Order of two Bloch levels at Γ in a simple cubic lattice with space group Pa3̄

A particle in the infinite continuum has H = −∇² + V, with

V = −0.8 C₁ + 0.8 C₂
C₁ = cos 2x + cos 2y + cos 2z
C₂ = cos(2x + y) − cos(2x − y) + cyclic

Lengths are in units of a/2π and energies of (2πħ/a)²/2m, for a cube of side a. Reciprocal vectors G = (h, j, l) have integer entries, and |G|² = h² + j² + l².

At Bloch vector k = (0, 0, 0), sector A is even under (x, y, z) → (x, −y + π, z + π), and odd under (−x + π, y + π, z) and (x + π, y, −z + π). Sector B is even under (x, −y + π, z + π) and (x + π, y, −z + π), and odd under (−x + π, y + π, z). Bound their lowest levels, E_A and E_B, and Δ = E_B − E_A. “+ cyclic” adds the two images, under x → y → z → x, of all the terms before it in its sum.

Bounds are rounded outwards (lower ones down, upper ones up). Percentages, and bounds on Δ for this V, come from the printed numbers.

Term by term V ≥ −(0.8×3 + 0.8×6) = −7.2, and subdividing the cell proves V ≥ v = −3.46.

Sector A has symmetrized waves of kinetic energy 1, 2, 2, …, of which 15 are needed.

function | kinetic energy t | mean square
f₁ = cos x | 1 | 1/2
f₂ = sin x sin y | 2 | 1/4
f₃ = sin x cos y sin z | 3 | 1/8
f₄ = cos x cos 2y | 5 | 1/4
f₅ = cos x cos 2z | 5 | 1/4
f₆ = sin y sin 2z | 5 | 1/4
f₇ = cos x sin 2y sin z | 6 | 1/8
f₈ = sin x sin y cos 2z | 6 | 1/8
f₉ = sin 2x sin 2z | 8 | 1/4
f₁₀ = cos 3x | 9 | 1/2
f₁₁ = cos 2x sin y sin 2z | 9 | 1/8
f₁₂ = sin 3x sin y | 10 | 1/4
f₁₃ = sin x sin 3y | 10 | 1/4
f₁₄ = sin x cos 3y sin z | 11 | 1/8
f₁₅ = cos 3x cos 2y | 13 | 1/4

C₁f₁ = (1/2) f₁ + f₄ + f₅ + (1/2) f₁₀
C₂f₁ = −f₂ − 2 f₇ − f₉ − f₁₂
Vf₁ = −0.4 f₁ − 0.8 f₂ − 0.8 f₄ − 0.8 f₅ − 1.6 f₇ − 0.8 f₉ − 0.4 f₁₀ − 0.8 f₁₂
C₁f₂ = −f₂ + f₈ + (1/2) f₁₂ + (1/2) f₁₃
C₂f₂ = −(1/2) f₁ − f₃ + (1/2) f₄ − f₆ + (1/2) f₁₀ + f₁₁ + f₁₄ − (1/2) f₁₅
Vf₂ = −0.4 f₁ + 0.8 f₂ − 0.8 f₃ + 0.4 f₄ − 0.8 f₆ − 0.8 f₈ + 0.4 f₁₀ + 0.8 f₁₁ − 0.4 f₁₂ − 0.4 f₁₃ + 0.8 f₁₄ − 0.4 f₁₅

So f₁ has energy θ = 1 − 0.4 = 0.6, and squared couplings (after normalization) w₂ = 0.8²/2 = 0.32, w₄ = 0.8²/2 = 0.32, w₅ = 0.8²/2 = 0.32, w₇ = 1.6²/4 = 0.64, w₉ = 0.8²/2 = 0.32, w₁₀ = 0.4² = 0.16 and w₁₂ = 0.8²/2 = 0.32. Orthogonal to f₁ and f₂, H ≥ t + v ≥ 2 − 3.46 = −1.46. So E = −1.47 is a lower bound if the Schur complement of H − E on f₁ and f₂ is nonnegative. Each other function lowers that by at most the product of its couplings over t + v − E, which leaves 1/2 × [[a, b], [b, c]], with
a = 2.07 − 0.64/3.01 − 0.64/4.01 − 0.32/6.01 − 0.16/7.01 − 0.32/8.01 ≥ 1.581
c = 2.135 − 0.16/1.01 − 0.4/3.01 − 0.16/4.01 − 0.32/7.01 − 0.16/8.01 − 0.16/9.01 − 0.08/11.01 ≥ 1.713
|b| = |−0.4 + 0.16/3.01 + 0.16/7.01 − 0.16/8.01| ≤ 0.344
As a > 0 and ac ≥ b², E_A ≥ −1.47. From above, f₁ + u f₂ has energy (0.6 − 0.8 u + 1.4 u²)/(1 + 0.5 u²), and u = 0.34 gives E_A ≤ 0.47.

Sector B starts at t = 1, 2, 3, …, of which 15 are needed.

function | t | mean square
g₁ = sin y | 1 | 1/2
g₂ = cos y sin z | 2 | 1/4
g₃ = sin x cos y cos z | 3 | 1/8
g₄ = sin 2x | 4 | 1/2
g₅ = cos 2x sin y | 5 | 1/4
g₆ = sin y cos 2z | 5 | 1/4
g₇ = cos 2x cos y sin z | 6 | 1/8
g₈ = sin x sin y sin 2z | 6 | 1/8
g₉ = sin 2x cos 2y | 8 | 1/4
g₁₀ = sin 2x sin 2y sin z | 9 | 1/8
g₁₁ = sin 3y | 9 | 1/2
g₁₂ = cos 3y sin z | 10 | 1/4
g₁₃ = cos y sin 3z | 10 | 1/4
g₁₄ = sin x cos y cos 3z | 11 | 1/8
g₁₅ = sin 3y cos 2z | 13 | 1/4

C₁g₁ = −(1/2) g₁ + g₅ + g₆ + (1/2) g₁₁
C₂g₁ = −g₂ − g₄ − 2 g₈ + g₉ + g₁₂
Vg₁ = 0.4 g₁ − 0.8 g₂ − 0.8 g₄ − 0.8 g₅ − 0.8 g₆ − 1.6 g₈ + 0.8 g₉ − 0.4 g₁₁ + 0.8 g₁₂
C₁g₂ = g₇ + (1/2) g₁₂ + (1/2) g₁₃
C₂g₂ = −(1/2) g₁ − g₃ + (1/2) g₆ − g₁₀ − (1/2) g₁₁ + g₁₄ + (1/2) g₁₅
Vg₂ = −0.4 g₁ − 0.8 g₃ + 0.4 g₆ − 0.8 g₇ − 0.8 g₁₀ − 0.4 g₁₁ − 0.4 g₁₂ − 0.4 g₁₃ + 0.8 g₁₄ + 0.4 g₁₅

Here θ = 1 + 0.4 = 1.4, and w₂ = 0.8²/2 = 0.32, w₄ = 0.8² = 0.64, w₅ = 0.8²/2 = 0.32, w₆ = 0.8²/2 = 0.32, w₈ = 1.6²/4 = 0.64, w₉ = 0.8²/2 = 0.32, w₁₁ = 0.4² = 0.16 and w₁₂ = 0.8²/2 = 0.32. Keeping g₁ and g₂, with E = −0.63 below 3 − 3.46:
a = 2.03 − 0.64/1.17 − 0.64/2.17 − 0.64/3.17 − 0.32/5.17 − 0.16/6.17 − 0.32/7.17 ≥ 0.853
c = 1.315 − 0.16/0.17 − 0.08/2.17 − 0.16/3.17 − 0.32/6.17 − 0.16/7.17 − 0.16/8.17 − 0.08/10.17 ≥ 0.184
|b| = |−0.4 + 0.16/2.17 − 0.16/6.17 + 0.16/7.17| ≤ 0.33
As a > 0 and ac ≥ b², E_B ≥ −0.63. From above, g₁ + u g₂ has energy (1.4 − 0.8 u + u²)/(1 + 0.5 u²), and u = 0.85 gives E_B ≤ 1.06.

So far −1.1 ≤ Δ ≤ 2.53, which leaves the order open. Now let P project on a sector's n functions of least kinetic energy, listed above or not. Ritz's upper bound ignores the rest. Schur's lower bound keeps the couplings to them, but lowers V to −3.46 among them. Aronszajn's lowers W = V + 3.46 ≥ 0 to WP(PWP)⁻¹PW, and also bounds the second level, which Temple's inequality needs.

sector | n | Ritz (upper) | Schur | Aronszajn | Temple | (upper − best lower)/splitting | time
A | 1 | 0.60 | −1.65 | −1.52 | no bound | 478% | 4 ms
A | 3 | 0.47 | −0.80 | −0.56 | no bound | 232% | 4 ms
A | 7 | 0.33 | −0.05 | 0.00 | −3.04 | 74% | 3 ms
A | 19 | 0.148 | 0.132 | 0.133 | −0.065 | 3.4% | 5 ms
A | 43 | 0.1380 | 0.1364 | 0.1364 | 0.1005 | 0.36% | 7 ms
A | 100 | 0.1367007 | 0.1366936 | 0.1366937 | 0.1363758 | 0.0016% | 21 ms
B | 1 | 1.40 | −1.61 | −1.49 | no bound | 652% | 3 ms
B | 3 | 1.01 | −0.26 | −0.04 | no bound | 237% | 3 ms
B | 7 | 0.79 | 0.34 | 0.41 | −1.23 | 86% | 4 ms
B | 16 | 0.616 | 0.563 | 0.566 | 0.229 | 11% | 5 ms
B | 38 | 0.5817 | 0.5796 | 0.5797 | 0.5515 | 0.45% | 7 ms
B | 86 | 0.580079 | 0.580054 | 0.580054 | 0.579433 | 0.0056% | 18 ms
B | 193 | 0.58005710 | 0.58005703 | 0.58005703 | 0.58005443 | 1.6×10⁻⁵% | 69 ms

Hence 0.44335633 ≤ Δ ≤ 0.44336340, and A is lower. Among all the levels at this k (uncertified), E_A is shared by bands 2 to 4 and E_B is shared by bands 5 to 7.

First-order perturbation theory gives Δ = 0.8. Second order gives 0.6 − 0.32/1 − 0.64/4 − 0.64/5 − 0.32/7 − 0.16/8 − 0.32/9 ≈ −0.109 for A, which is provably too low, by about 55% of |Δ|. For B it gives 1.4 − 0.32/1 − 0.64/3 − 0.64/4 − 0.64/5 − 0.32/7 − 0.16/8 − 0.32/9 ≈ 0.477, which is provably too low, by about 23% of |Δ|.

With λV in place of V, the two unrounded second-order sums predict Δ ≈ 0.8 λ − 0.2133 λ².

λ | predicted | certified Δ
−1 | −1.01 | [−0.312, −0.311]
0.25 | 0.187 | [0.180, 0.181]
0.5 | 0.347 | [0.311, 0.312]
1 | 0.587 | [0.443, 0.444]
2 | 0.747 | [0.487, 0.488]
4 | −0.213 | [0.433, 0.434]